Bounds from closed walks for the mass-imbalanced Hubbard model on the two-leg ladder with flux π at n = 1

Spin-½ electrons move on an infinite one-dimensional lattice with sites A and B in each cell. Each cell's bonds, with the far end's cell offset in brackets, are of two types:
  α: A–A(1), with t↑ = 1, t↓ = 0.4; B–B(1), with t↑ = −1, t↓ = −0.4
  β (rungs): A–B, with t↑ = 1, t↓ = 0.4
Each site has three bonds.

  H = Σ_bonds [−t↑ T↑_ij − t↓ T↓_ij] + Σ_sites U d_i,

with T↑_ij = c†_i↑ c_j↑ + h.c., T↓_ij = c†_i↓ c_j↓ + h.c., n_i = n_i↑ + n_i↓ and d_i = n_i↑ n_i↓. Here U = 3. There is n = 1 electron per site, with any magnetization, and e is the ground-state energy per site. What do closed walks prove about e and ⟨d⟩?

Bounds are rounded outwards (lower ones down, upper ones up), and quadrature weights so that they add up to 1. Gaps come from the printed bounds, as does the percentage after “at least”, which is rounded down.

The Langer–Mattis bound. The lattice is bipartite, so averaging over particle–hole conjugation makes every ⟨n_iσ⟩ = ½. Then b_iσ = (2n_i,−σ − 1)c_iσ has {b, b†} = 1 and ⟨{c, b†}⟩ = 0, so c and b obey Pauli's principle as two orbitals would. Since d = (c†b + b†c)/4 + n_σ/2, H is quadratic in them apart from U/4 per site, and a level ε of the spin-up hopping matrix gives the block [[ε, 15/28], [15/28, 0]] for spin up and 0.4 times that for spin down, with U shared in the ratio of the hoppings. Filling the negative levels gives
  e ≥ 0.75 − avg √(0.49ε² + 0.5625),
where avg is the mean over that matrix's spectrum. The Fermi sea of the mean hopping in a staggered magnetic field ±Δ has ⟨d_i⟩ = ¼ − m_i², m_i being its staggered shift of ⟨n_i↑⟩. With |U|m² ≥ 2Δm − Δ²/|U|,
  e ≤ 0.75 + Δ²/3 − avg √(0.49ε² + Δ²).

At wave number k the levels solve ε² − 3 − 2 cos 2k = 0. Let w count the walks of j steps to each site, weighted by the product of their t. Then Σw², averaged over the start, is M_2j = avg ε^2j.
  From A (and likewise B), by j:
    1: 1 on A(−1), B, A(1). Σw² = 3.
    2: 3 on A; 1 on A(−2), A(2). Σw² = 11.
    3: 4 on A(−1), A(1); 3 on B; 1 on A(−3), B(−2), B(2), A(3). Σw² = 45.
    4: 11 on A; 6 on A(−2), A(2); 1 on A(−4), A(4). Σw² = 195.
    5: 17 on A(−1), A(1); 11 on B; 7 on A(−3), A(3); 6 on B(−2), B(2); 1 on A(−5), B(−4), B(4), A(5). Σw² = 873.
    6: 45 on A; 30 on A(−2), A(2); 9 on A(−4), A(4); 1 on A(−6), A(6). Σw² = 3989.
So M_2 = 3, M_4 = 11, M_6 = 45, M_8 = 195, M_10 = 873 and M_12 = 3989.

In x = ε², the square root has negative even derivatives and positive odd ones. So Gauss's quadrature overestimates its mean, and Radau's, with an extra node at x = 0, underestimates it.
  One Gauss node, at M_2: e ≥ 0.75 − √(0.49 × 3 + 0.5625) ≥ −0.6757.
  One Radau node, at M_4/M_2 = 11/3 with weight M_2²/M_4 = 9/11, and Δ = 1: 0.75 + 1/3 − (2/11) × 1 − (9/11)√(0.49 × 11/3 + 1) gives e ≤ −0.4667.
More nodes are zeros of the orthogonal polynomials P_(j+1) = εP_j − a_j P_(j−1), with a_j = 3, 2/3, 7/3, 3/7, 18/7, 7/18. Each sum is of weight × square root, and its bound is certified from unrounded values.
  Gauss, to M_6: x² − 6x + 7 = 0 at 1.58579 and 4.41421; 0.50000 × 1.15738 + 0.50000 × 1.65090 ≈ 1.40414, so e ≥ −0.6542.
  Radau, to M_8, Δ = 0.97: 7x² − 45x + 60 = 0 at 1.88756 and 4.54101; 0.03333 × 0.97000 + 0.52371 × 1.36594 + 0.44296 × 1.77932 ≈ 1.53585, so e ≤ −0.4722.
  Gauss, to M_10: x³ − 9x² + 24x − 18 = 0 at 1.26795, 3.00000 and 4.73205; 0.33334 × 1.08802 + 0.33333 × 1.42566 + 0.33333 × 1.69741 ≈ 1.40369, so e ≥ −0.6537.
  Radau, to M_12, Δ = 0.97: 18x³ − 169x² + 477x − 384 = 0 at 1.38246, 3.23231 and 4.77412; 0.00521 × 0.97000 + 0.37165 × 1.27213 + 0.31699 × 1.58894 + 0.30615 × 1.81114 ≈ 1.53600, so e ≤ −0.4723.
Walks of 16, 24 or 32 steps give −0.6537 ≤ e ≤ −0.4723, in <0.1 s. By Radau's rule the lower formula is at most −0.6536.

Anderson's bound instead spreads one cell of H − μN over equivalent terms of an operator h on the sites A0 B0 A1 B1 A2 B2, numbered from 1, and takes its lowest level over all particle numbers. Symmetries may change signs of c, so within a type a hopping on a bond of opposite t counts with a minus sign. Sites are named by position, so B1 is site B of cell 1. The best weights, at μ = 1.46, round to
  h = −0.4(T↓_13 + T↓_35)/2 + 0.4(T↓_24 + T↓_46)/2 + 0.01(T↓_12 + T↓_56)/2 − 0.41 T↓_34 − (T↑_13 + T↑_35)/2 + (T↑_24 + T↑_46)/2 − 0.04(T↑_12 + T↑_56)/2 − 0.96 T↑_34 + 0.26(d_1 + d_5)/2 + 0.26(d_2 + d_6)/2 + 2.74 d_3 + 2.74 d_4 − 0.1(n_1 + n_5)/2 − 0.1(n_2 + n_6)/2 − 1.36 n_3 − 1.36 n_4.
With 0, 1, 2, … electrons the lowest levels are about 0.00, −2.52, −3.63, −4.02, −4.165, −4.206, −4.213, −4.176, −4.11, −3.93, −3.51, −2.38, 0.16. The proved minimum gives e ≥ [−4.2134 + 1.46 × 2]/2 = −0.6467. A separate certificate, not shown, has less rounded coefficients, and its own minimum over all particle numbers gives −0.6462.
Below, U varies, and the best bounds' gap is relative to |upper bound|.
U | Langer–Mattis | cluster | upper bound | gap
0.75 | −1.0029 | −1.0372 | −0.9867 | 1.6%
1.5 | −0.8617 | −0.8859 | −0.7993 | 7.8%
3 | −0.6537 | −0.6462 | −0.4723 | 37%
6 | −0.4203 | −0.3679 | −0.2424 | 52%
12 | −0.2340 | −0.1805 | −0.1221 | 48%
The cluster is better at U = 3, 6 and 12. At large U the two formulas tend to −2.94/|U| and −1.47/|U|.

At U = 3, a matrix-product state of bond dimension 100 improves the upper bound to −0.5891, so at least 64% of the gap between the two 32-step bounds lies on the upper side. Thus −0.6462 ≤ e ≤ −0.5891. The lower bound comes from the separate certificate for the cluster. Since e is concave in U with slope ⟨d⟩, the chord to U = 6 gives ⟨d⟩ ≥ (−0.3679 + 0.5891)/3 ≥ 0.073, and that to U = 1.5 gives ⟨d⟩ ≤ (−0.5891 + 0.8617)/1.5 ≤ 0.182. Uncertified, the lower formula's slope is 0.112, and the best trial state has 0.138.